Three-spin clusters in a Heisenberg magnet on the infinite diamond lattice

Site i has spin sᵢ and spin vector Sᵢ (ħ = 1), for which its name also stands. Letters name the sites of a cell, subscripts give the cell's coordinates, and H is the sum of h over all translations. Enclose the ground-state energy per cell, e₀, for
  h = 4a₀₀₀·b₀₀₀ + a₁₀₀·b₀₀₀ + a₀₁₀·b₀₀₀ + a₀₀₁·b₀₀₀, with all spins 1/2

Bounds are rounded outwards (lower ones down, upper ones up). Percentages come from the rounded numbers as printed.

Giving each term its own lowest eigenvalue, e₀ ≥ −21/4. On the doublets of three spins ½, the swaps 2Sᵢ·Sⱼ + ½ act as reflections in mirrors 60° apart. So a cluster with couplings u, v, w has the levels −(u + v + w)/4 ± R/2, with R² = u² + v² + w² − uv − uw − vw, and a quartet at (u + v + w)/4. Translates of a term count as the same term. Split h into these parts:
  (4/3)a₀₀₀·b₀₀₀ + b₀₀₀·a₁₀₀ has R² = 16/9 + 1 − 4/3 = 13/9, minimum −7/12 − √13/6
  (4/3)a₀₀₀·b₀₀₀ + b₀₀₀·a₀₁₀ has R² = 13/9, minimum −7/12 − √13/6
  (4/3)a₀₀₀·b₀₀₀ + b₀₀₀·a₀₀₁ has R² = 13/9, minimum −7/12 − √13/6
The shared terms add up: 4/3 + 4/3 + 4/3 = 4 for a₀₀₀·b₀₀₀. So e₀ ≥ −7/4 − √13/2 ≥ −3.5528.

For an upper bound, take the state, repeated in every cell, with
  the singlet a₀₀₀·b₀₀₀ = −3/4
A bond between separate factors of the state gives ⟨Sᵢᶻ⟩⟨Sⱼᶻ⟩. This gives ⟨h⟩ = 4·(−3/4) = −3.

Hence −3.5528 ≤ e₀ ≤ −3, a gap of 18% of the trial energy's depth below the spectrum's mean (at 0).